Magnetization steps of spins 3/2 on a 9-site fragment of the body-centred cubic lattice

All 9 sites have spin s = 3/2. H = Σ J Sᵢ·Sⱼ over 14 bonds:
J = 1 on 1–3, 1–4, 2–3, 2–4, 3–5, 3–6, 3–7, 3–8, 4–7, 4–8, 5–9, 6–9, 7–9, 8–9
Bound the lowest energy E(S) of each total spin. With M the total Sᶻ, which M are provably the ground state's in H − hM?

Bounds on E(S) are rounded outwards (lower ones down, upper ones up), and the largest ε is rounded up. Gaps, steps and percentages come from the printed numbers.

The polarized state has E(27/2) = 14×2.25 = 31.5. A magnon Σ uᵢS⁻ᵢ lowers this by ε if εuᵢ = Σⱼ J sⱼ(uᵢ − uⱼ). Here Σⱼ J sⱼ is 3 on {1,2,5,6}, 9 on {3}, 6 on {4,9} and 4.5 on {7,8}, which leads to ε(ε − 3)²(ε − 9/2)(ε − 15/2)(ε² − 9ε + 27/2)(ε² − 15ε + 81/2) = 0. The largest ε is the top root of ε² − 15ε + 81/2, just under 11.4687. With each spin split into 2s spins 1/2, magnons are bosons whose hard cores and SᶻSᶻ repulsion (J > 0) only raise the energy, so E(27/2 − k) ≥ 31.5 − 11.4687k, and ε is the saturation field.

For S = 11/2, split H − 4.4M into solvable pieces, whose minima add up to a lower bound. S(A) sums the spins on the sites A, and a ⊗ b → c gives the sizes of two spins and of their sum. M′ is a piece's own M:
  0.1 S₃·S(1,2,5) − 0.4M′ is least at 3/2 ⊗ 9/2 → 3: 0.1×(−8.25) − 0.4×3 = −2.025; likewise S₃·S(1,2,6), S₃·S(1,5,6) and S₃·S(2,5,6)
  0.05 S₃·S(1,2,5,6,7) is least at 3/2 ⊗ 15/2 → 6: 0.05×(−12.75) = −0.6375; likewise S₃·S(1,2,5,6,8)
  0.25 S₃·S(1,2,5,6,7,8) is least at 3/2 ⊗ 9 → 15/2: 0.25×(−15) = −3.75
  0.55 S₄·S(1,2) − 1.4M′ is least at 3/2 ⊗ 3 → 5/2: 0.55×(−3.5) − 1.4×(5/2) = −5.425; likewise S₉·S(5,6)
  0.05 S₄·S(1,2,7) − 0.2M′ is least at 3/2 ⊗ 9/2 → 3: 0.05×(−8.25) − 0.2×3 = −1.0125; likewise S₄·S(1,2,8), S₉·S(5,6,7) and S₉·S(5,6,8)
  0.35 S(3,4)·S(1,2,7,8) − 1.4M′ is least at 3 ⊗ 6 → 3: 0.35×(−21) − 1.4×3 = −11.55; likewise S(3,9)·S(5,6,7,8)
  0.6 S(4,9)·S(7,8) − 1.2M′ is least at 3 ⊗ 3 → 1: 0.6×(−11) − 1.2×1 = −7.8
Bonds in several pieces get their full J: 0.35 + 0.25 + 3×0.1 + 2×0.05 = 1 on 1–3; 0.55 + 0.35 + 2×0.05 = 1 on 1–4; 2×0.35 + 0.25 + 0.05 = 1 on 3–7; 0.6 + 0.35 + 0.05 = 1 on 4–7 (and bonds equivalent by symmetry). The pieces' fields total 2×1.4 + 3×0.4 + 2×0.2 = 4.4 on 1, 2, 5, 6; 2×1.4 + 4×0.4 = 4.4 on 3; 2×1.4 + 1.2 + 2×0.2 = 4.4 on 4, 7, 8, 9. The sum is −4×2.025 − 2×0.6375 − 3.75 − 2×5.425 − 4×1.0125 − 2×11.55 − 7.8 = −58.925, so at M = S, E(S) ≥ −58.925 + 4.4S.

A moment bound minimizes ⟨H⟩ requiring only ⟨O†O⟩ ≥ 0 for spin polynomials O of a given degree (at degree 3, scalars and vectors on connected sites), and that S² acts as S(S+1) in the moments used. From degree 2 it also uses two facts about a sector's lowest state: ⟨[H, Sᵢ·Sⱼ×Sₖ]⟩ = 0, and ⟨[O, [H, O]]⟩ ≥ 0 for O = Σ c Sᵢ·Sⱼ. At S = 11/2 the sizes are 11 (<0.1 s), 131 (0.1 s) and 614 (0.6 s) moments. Certified bounds on E(S), with the pieces retuned for each S:
S | multiplets | magnons ≥ | pieces ≥ | degree 1 ≥ | degree 2 ≥ | degree 3 ≥ | trial ≤
25/2 | 8 | 20.031 | 19.905 | −2.593 | 19.995 | 20.031 | 20.032
23/2 | 36 | 8.562 | 9.100 | −12.196 | 9.564 | 9.651 | 9.652
21/2 | 120 | −2.907 | −0.952 | −20.869 | 0.240 | 0.378 | 0.386
19/2 | 321 | −14.375 | −9.900 | −28.664 | −7.938 | −7.786 | −7.778
17/2 | 720 | −25.844 | −18.053 | −35.624 | −15.161 | −15.005 | −14.995
15/2 | 1392 | −37.313 | −24.426 | −41.781 | −21.508 | −21.358 | −21.348
13/2 | 2352 | −48.781 | −30.182 | −47.164 | −27.028 | −26.899 | −26.891
11/2 | 3501 | −60.250 | −34.708 | −51.791 | −31.758 | −31.666 | −31.661
9/2 | 4600 | −71.719 | −36.000 | −49.826 | −35.698 | −35.688 | −35.687
7/2 | 5300 | −83.187 | −36.000 | −46.558 | −33.290 | −33.251 | −33.249
5/2 | 5256 | −94.656 | −36.000 | −43.225 | −30.845 | −30.775 | −30.771
3/2 | 4269 | −106.125 | −36.000 | −39.797 | −28.364 | −28.254 | −28.249
1/2 | 2400 | −117.594 | −36.000 | −36.135 | −25.834 | −25.682 | −25.675

Relative to the spectrum's width, about 31.5 + 35.687 = 67.187, the worst gaps to the trial energies are 137% for magnons (at S = 1/2), 15% for pieces (at S = 1/2), 34% for degree 1 (at S = 25/2), 0.25% for degree 2 (at S = 17/2) and 0.015% for degree 3 (at S = 15/2).

M = S is lowest wherever its trial energy − hS is below the lower bound − hS′ of every other spin S′. That proves these steps below saturation:
  M = 9/2 between h = 0 and −31.666 + 35.687 = 4.021
  M = 11/2 between h = −31.661 + 35.688 = 4.027 and −26.899 + 31.661 = 4.762
  M = 13/2 between h = −26.891 + 31.666 = 4.775 and −21.358 + 26.891 = 5.533
  M = 15/2 between h = −21.348 + 26.899 = 5.551 and −15.005 + 21.348 = 6.343
  M = 17/2 between h = −14.995 + 21.358 = 6.363 and −7.786 + 14.995 = 7.209
  M = 19/2 between h = −7.778 + 15.005 = 7.227 and 0.378 + 7.778 = 8.156
  M = 21/2 between h = 0.386 + 7.786 = 8.172 and 9.651 − 0.386 = 9.265
  M = 23/2 between h = 9.652 − 0.378 = 9.274 and 20.031 − 9.652 = 10.379
  M = 25/2 between h = 20.032 − 9.651 = 10.381 and 31.5 − 20.032 = 11.468
The widest of these, at 1/3 of the full M, spans 35% of the saturation field. With the upper and lower bounds swapped, the same test shows that S = 1/2, 3/2, 5/2 and 7/2 are never lowest at any h ≥ 0. The graph is bipartite, so Lieb–Mattis gives S = 9/2 at h = 0 without any numerics.